Adsorbed layer on the checkerboard lattice, with a hard core, V₂, V₂′ and V₄

The infinite checkerboard lattice consists of the integer points (x, y) with x + y odd, with metric R² = x² + y². Only symmetries that also keep the grid of points with x and y both even count. Each site has an occupation n = 0 or 1, and H = Σ V nᵢnⱼ, counting each pair once, with couplings labelled by symmetry class. No two particles may form a pair of class 1. The particles model adatoms on the bridge sites of an fcc(100) face, ignoring any lower symmetry of the substrate.

class | R² | example | pairs per site
1 | 2 | (1,0) to (0,1) | 2
2 | 4 | (−1,0) to (1,0) | 1
2′ | 4 | (0,1) to (2,1) | 1
4 | 10 | (3,0) to (0,1) | 4

Bound the least energy per site E₀ at each coverage θ from 0 to close packing, for (V₂, V₂′, V₄) = (10, 8, −1), (−6, 5, −3), (8, −3, −2), (6, 5, 3), (10, −7, 3) and (−10, 3, 4).

With spatial averages θ = ⟨n⟩ and P = ⟨nᵢnⱼ⟩, the energy per site is E = V₂P₂ + V₂′P₂′ + 4V₄P₄. An inequality that holds in every state of a small cluster can be averaged over all the cluster's symmetry images. That makes it a linear constraint on these moments in any configuration, periodic or not. Below, a, b, c, … are the values on a cluster's sites, in order, and brackets give the classes of their pairs. Coexisting domains of two structures attain the chord between their points (θ, E). Kanamori's method proves a chord to be E₀ by writing E minus the chord as a sum of nonnegative terms.

For (10, 8, −1), E = 10P₂ + 8P₂′ − 4P₄. A search of periodic cells suggests these structures, with moments (θ, P₂, P₂′, P₄):
I: the empty lattice; (0, 0, 0, 0); E = 0
II: particles only where 3x + y ≡ 1 mod 8 (8-site cell); (1/4, 0, 0, 1/8); E = −1/2
III: particles only where y ≡ 0 mod 3 (6-site cell); (1/3, 1/6, 1/6, 1/6); E = 7/3
IV: particles only where x ≡ 0 mod 2 (2-site cell); (1/2, 1/2, 1/2, 0); E = 9

On the 4-site cluster a (0,−1), b (1,0), c (3,0), d (0,1) [ab, bd excluded; ad, bc in class 2; ac, cd in 4], the integer N = a+b−c+d has ⟨N⟩ = 2θ and ⟨N²⟩ = 4θ − 4P₄, so N(N−1) ≥ 0 gives L₁ = θ − 2P₄ ≥ 0.
Chord I–II is exact, as E + 2θ = 2L₁ + 10P₂ + 8P₂′ ≥ 0.
On the square a (1,0), b (0,1), c (2,1), d (1,2) [ab, ac, bd, cd excluded; ad, bc in 2′], N = a+b+c+d has ⟨N⟩ = 4θ and ⟨N²⟩ = 4θ + 4P₂′, so (N−1)(N−2) ≥ 0 gives L₂ = 1 − 4θ + 2P₂′ ≥ 0.
On the square a (0,−1), b (−1,0), c (1,0), d (0,1) [ab, ac, bd, cd excluded; ad, bc in 2], N = a+b+c+d has ⟨N⟩ = 4θ and ⟨N²⟩ = 4θ + 4P₂, so (N−1)(N−2) ≥ 0 gives L₃ = 1 − 4θ + 2P₂ ≥ 0.
Chord II–III is exact, as E − (34θ − 9) = 2L₁ + 4L₂ + 5L₃ ≥ 0.
On (1,0), (3,0), (0,1) [ac excluded; ab in 2; bc in 4], (a−b+c)(a−b+c−1) ≥ 0 gives L₄ = θ − P₂ − P₄ ≥ 0.
Chord III–IV is exact, as E − (40θ − 11) = 4L₂ + 7L₃ + 4L₄ ≥ 0.
Also 1/2 − θ = (1/2)L₃ + L₄ + P₄, so IV is close-packed.

So at chemical potential μ the ground state has θ = 1/4 for −2 < μ < 34 and θ = 1/3 for 34 < μ < 40. A linear program at fixed θ also bounds E₀, starting from the range that the one-site moment leaves each term alone (Fréchet's inequalities). The table gives its bound at the θ of II, III and IV as larger clusters are admitted, and the worst gap there, relative to |E| = 9 of IV.

θ | 1/4 | 1/3 | 1/2 | gap
each term alone (Fréchet) | −1 | −4/3 | −2 | 122%
plus L on ≤ 3 sites | −1 | −4/3 | −2 | 122%
plus L on ≤ 4 sites | −1/2 | 7/3 | 9 | 0

For (−6, 5, −3), E = −6P₂ + 5P₂′ − 12P₄. The candidates are:
I: θ = 0, E = 0
V: particles only at (0,−1), (3,0), (0,1), (1,4), with periods (4,4), (4,−4) (16-site 2√2×2√2 cell); (1/4, 1/8, 0, 1/8); E = −9/4
III: θ = 1/3, E = −13/6
IV: θ = 1/2, E = −1/2

Chord I–V is exact, as E + 9θ = 3L₁ + 6L₄ + 5P₂′ ≥ 0.
Chord V–III is exact, as E − (θ − 5/2) = 3L₁ + (5/2)L₂ + 6L₄ ≥ 0.
Chord III–IV is exact, as E − (10θ − 11/2) = (5/2)L₂ + 3L₃ + 12L₄ ≥ 0.
So θ = 1/4 for −9 < μ < 1 and θ = 1/3 for 1 < μ < 10. At θ = 1/4 the linear program's bound, with Fréchet's inequalities always kept, drops from −9/4 to −3 without L₁ and −3 without L₄. No other single L matters there.

For (8, −3, −2), E = 8P₂ − 3P₂′ − 8P₄. The candidates are:
I: θ = 0, E = 0
VI: particles only at (3,0), (−2,1), (0,1), (3,2), with periods (4,4), (4,−4) (16-site 2√2×2√2 cell); (1/4, 0, 1/8, 1/8); E = −11/8
III: θ = 1/3, E = −1/2
IV: θ = 1/2, E = 5/2

On (1,0), (−2,1), (0,1) [ac excluded; bc in 2′; ab in 4], (a−b+c)(a−b+c−1) ≥ 0 gives L₅ = θ − P₂′ − P₄ ≥ 0.
Chord I–VI is exact, as E + (11/2)θ = (5/2)L₁ + 3L₅ + 8P₂ ≥ 0.
Chord VI–III is exact, as E − ((21/2)θ − 4) = (5/2)L₁ + 4L₃ + 3L₅ ≥ 0.
Chord III–IV is exact, as E − (18θ − 13/2) = (13/2)L₃ + 5L₄ + 3L₅ ≥ 0.
So θ = 1/4 for −11/2 < μ < 21/2 and θ = 1/3 for 21/2 < μ < 18. At θ = 1/2 the linear program's bound drops from 5/2 to −3/2 without L₃. No other single L matters there.

For (6, 5, 3), E = 6P₂ + 5P₂′ + 12P₄. The candidates are:
I: θ = 0, E = 0
VII: particles only at (0,1), with periods (2,2), (2,−2) (4-site √2×√2 cell); (1/4, 0, 0, 0); E = 0
IV: θ = 1/2, E = 11/2

Chord I–VII is exact, as E = 6P₂ + 5P₂′ + 12P₄ ≥ 0.
Chord VII–IV is exact, as E − (22θ − 11/2) = (5/2)L₂ + 3L₃ + 12P₄ ≥ 0.
So θ = 1/4 for 0 < μ < 22. At θ = 1/2 the linear program's bound drops from 11/2 to 3 without L₂ and 5/2 without L₃. No other single L matters there.

For (10, −7, 3), E = 10P₂ − 7P₂′ + 12P₄. The candidates are:
I: θ = 0, E = 0
VIII: particles only where y ≡ 1 mod 4 (4-site cell); (1/4, 0, 1/4, 0); E = −7/4
IV: θ = 1/2, E = 3/2

Chord I–VIII is exact, as E + 7θ = 7L₅ + 10P₂ + 19P₄ ≥ 0.
Chord VIII–IV is exact, as E − (13θ − 5) = 5L₃ + 7L₅ + 19P₄ ≥ 0.
So θ = 1/4 for −7 < μ < 13.

For (−10, 3, 4), E = −10P₂ + 3P₂′ + 16P₄. The candidates are:
I: θ = 0, E = 0
IX: particles only where y ≡ 0 mod 4 (4-site cell); (1/4, 1/4, 0, 0); E = −5/2
IV: θ = 1/2, E = −7/2

Chord I–IX is exact, as E + 10θ = 10L₄ + 3P₂′ + 26P₄ ≥ 0.
Chord IX–IV is exact, as E − (−4θ − 3/2) = (3/2)L₂ + 10L₄ + 26P₄ ≥ 0.
So θ = 1/4 for −10 < μ < −4. At θ = 1/2 the linear program's bound drops from −7/2 to −5 without L₂. No other single L matters there.

The searches whose results were kept took under 0.01 s, with candidate clusters and inequalities already listed.